Five neutrons in the 0j15/2 shell with a delta force: bounds on the lowest I = 45/2 level

Five neutrons occupy one j = 15/2 orbit, a finite basis of 16 states. In MeV,
H = −2 n₀ − 0.49 n₂ − 0.27 n₄ − 0.18 n₆ − 0.13 n₈ − 0.09 n₁₀ − 0.06 n₁₂ − 0.04 n₁₄,
where n_J counts the pairs of angular momentum J = 0, 2, …, 14. The pair energies are those of an attractive contact force, scaled and rounded. Bound E, the lowest of the two levels with total spin I = 45/2.

Bounds are rounded outwards (lower ones down, upper ones up), and the certificate's collected terms down. Gaps and percentages come from the printed numbers.

⟨H⟩ depends only on the mean n_J ≥ 0, so minimizing it under any conditions that every state obeys bounds E from below. There are 5·4/2 = 10 pairs, so E ≥ 10·(−2) = −20. Written as a sum over pairs, I² fixes X = 6 n₂ + 20 n₄ + 42 n₆ + 72 n₈ + 110 n₁₀ + 156 n₁₂ + 210 n₁₄ at I(I + 1) + 5·3·j(j + 1) = 2115/4 + 3825/4 = 1485. These sum rules give −6.14, at n₀ = 41/14 and n₁₄ = 99/14.

The square of the rank-k multipole operator (k = 2, …, 15) can't be negative. Recoupled into pairs, it is G_k = 5 + 2 Σ R_k(J) n_J ≥ 0, with R_k(J) = −16{15/2 15/2 J; 15/2 15/2 k} (a 6j symbol). With v particles unpaired (the seniority), the quasi-spin Casimir gives n₀ = (5 − v)(13 − v)/32. Only v = 5 occurs here, so n₀ = 0.

Of these 15 inequalities the minimum violates eight. Each step imposes the violated one that raises the bound most. Only the closest runners-up are named, and bounds come from the unrounded minima.
1. Imposing n₀ ≤ 0 gives E ≥ −1.76, at n₂ = 205/68 and n₁₄ = 475/68. In its place, G₃ (which was −4.8) would give −3.74, G₇ (which was −3.3) would give −4.20 and G₅ (which was −7.1) would give −4.35.
2. G₃ = 5 − (881790 n₀ + 642694 n₂ + 194470 n₄ − 236642 n₆ − 400722 n₈ − 164970 n₁₀ + 294294 n₁₂ + 248430 n₁₄)/440895 is −3.33 there. Imposing G₃ ≥ 0 gives E ≥ −1.42, at n₂ ≈ 1.93, n₈ ≈ 1.60 and n₁₄ ≈ 6.47. In its place, G₅ (which was −3.4) would give −1.55.
3. G₅ = 5 − (25194 n₀ + 9386 n₂ − 8758 n₄ − 7462 n₆ + 6738 n₈ + 4914 n₁₀ − 9438 n₁₂ + 11154 n₁₄)/12597 is −3.02 there. Imposing G₅ ≥ 0 gives E ≥ −1.29, at n₂ ≈ 1.39, n₆ ≈ 1.77, n₁₂ ≈ 0.641 and n₁₄ ≈ 6.20.
4. G₄ = 5 + (529074 n₀ + 297882 n₂ − 57214 n₄ − 233478 n₆ − 82278 n₈ + 179010 n₁₀ + 85722 n₁₂ − 248430 n₁₄)/264537 is −0.61 there. Imposing G₄ ≥ 0 gives E ≥ −1.28, at n₂ ≈ 1.42, n₆ ≈ 1.36, n₈ ≈ 0.338, n₁₂ ≈ 0.931 and n₁₄ ≈ 5.95.
Now all 15 hold. For a certificate, subtract the conditions with rounded multipliers, collect terms, and give all 10 pairs the lowest coefficient:
H ≥ H − 1.4 (−n₀) − 0.102 G₃ − 0.0475 G₅ − 0.0134 G₄ − 0.00193 (X − 1485)
≥ 2.0515 − 0.3278 n₀ − 0.3326 n₂ − 0.2938 n₄ − 0.3322 n₆ − 0.3321 n₈ − 0.3311 n₁₀ − 0.3330 n₁₂ − 0.3332 n₁₄
≥ 2.0515 − 10·0.3332 ≥ −1.29. The unrounded certificate, which isn't printed, proves the stronger −1.28.
Leaving out one group at a time, the linear program falls to −2.78 without seniority, to −1.76 without the odd-rank G_k and to −1.29 without the even-rank G_k.

Trial states in this sector bound E from above. The best I = 45/2 vector in 7 determinants (10 ms), with n_J ≈ 0, 0, 0.33, 1.01, 0.75, 1.32, 2.73, 3.87, gives E ≤ −0.80. (A state of greatest G₂ does as well, to two decimals.) The best vector's excess of 0.49 MeV over −1.29 comes from the certificate's terms (multiplier times value in the unrounded state), led by 0.102·2.57 for G₃ (53%), 0.0475·3.54 for G₅ (34%), 0.0134·1.95 for G₄ (5%) and 0.0394·0.334 for n₄ (3%). The other 5% is rounding and smaller terms.

For O of the form a†a†a† (T1) or a†a†a (T2), the three-body terms of O†O + OO† ≥ 0 cancel, which leaves 40 matrix conditions on the n_J, of size ≤ 8. Step 4 violates twelve, above all T2 at rank 9/2. That one implies −17 n₀ + 16 n₂ + 57 n₄ + 40 n₆ + 8 n₈ + 26 n₁₀ + 117 n₁₂ − 66 n₁₄ ≥ 0, where step 4 has −204, and this cut alone gives −1.21. With all 40, a minimum (uncertified) has n_J ≈ 0, 0.92, 0.15, 0.58, 0.65, 0.95, 2.19, 4.57.
conditions | E ≥ | gap | time
sum rules | −6.14 | 272% | <1 ms
linear program | −1.28 | 24% | 2 ms
+ T1 | −1.28 | 24% | 40 ms
+ T2 | −1.08 | 14% | 80 ms
Gaps to the upper bound are shares of the 1.96 MeV spread of the pair energies. So −1.08 ≤ E ≤ −0.80 MeV, with the lower bound from the T2 row, whose own certificate isn't printed.

Nearby spins have these numbers of levels, two lower bounds and upper bound.
I | levels | linear program | + T1, T2 | E ≤
37/2 | 5 | −1.61 | −1.40 | −1.24
39/2 | 5 | −2.40 | −2.23 | −2.13
41/2 | 3 | −1.45 | −1.25 | −1.01
43/2 | 3 | −1.37 | −1.17 | −1.06
45/2 | 2 | −1.28 | −1.08 | −0.80
47/2 | 2 | −1.19 | −0.99 | −0.80
49/2 | 1 | −1.10 | −0.90 | −0.67
51/2 | 1 | −1.00 | −0.81 | −0.66
A further trial vector, of unrestricted spin, puts the ground state at or below −3.99. Run on all 27 possible spins, listed or not, the linear program proves that it has I = 15/2, the least bound among the rest being −3.13 at I = 3/2.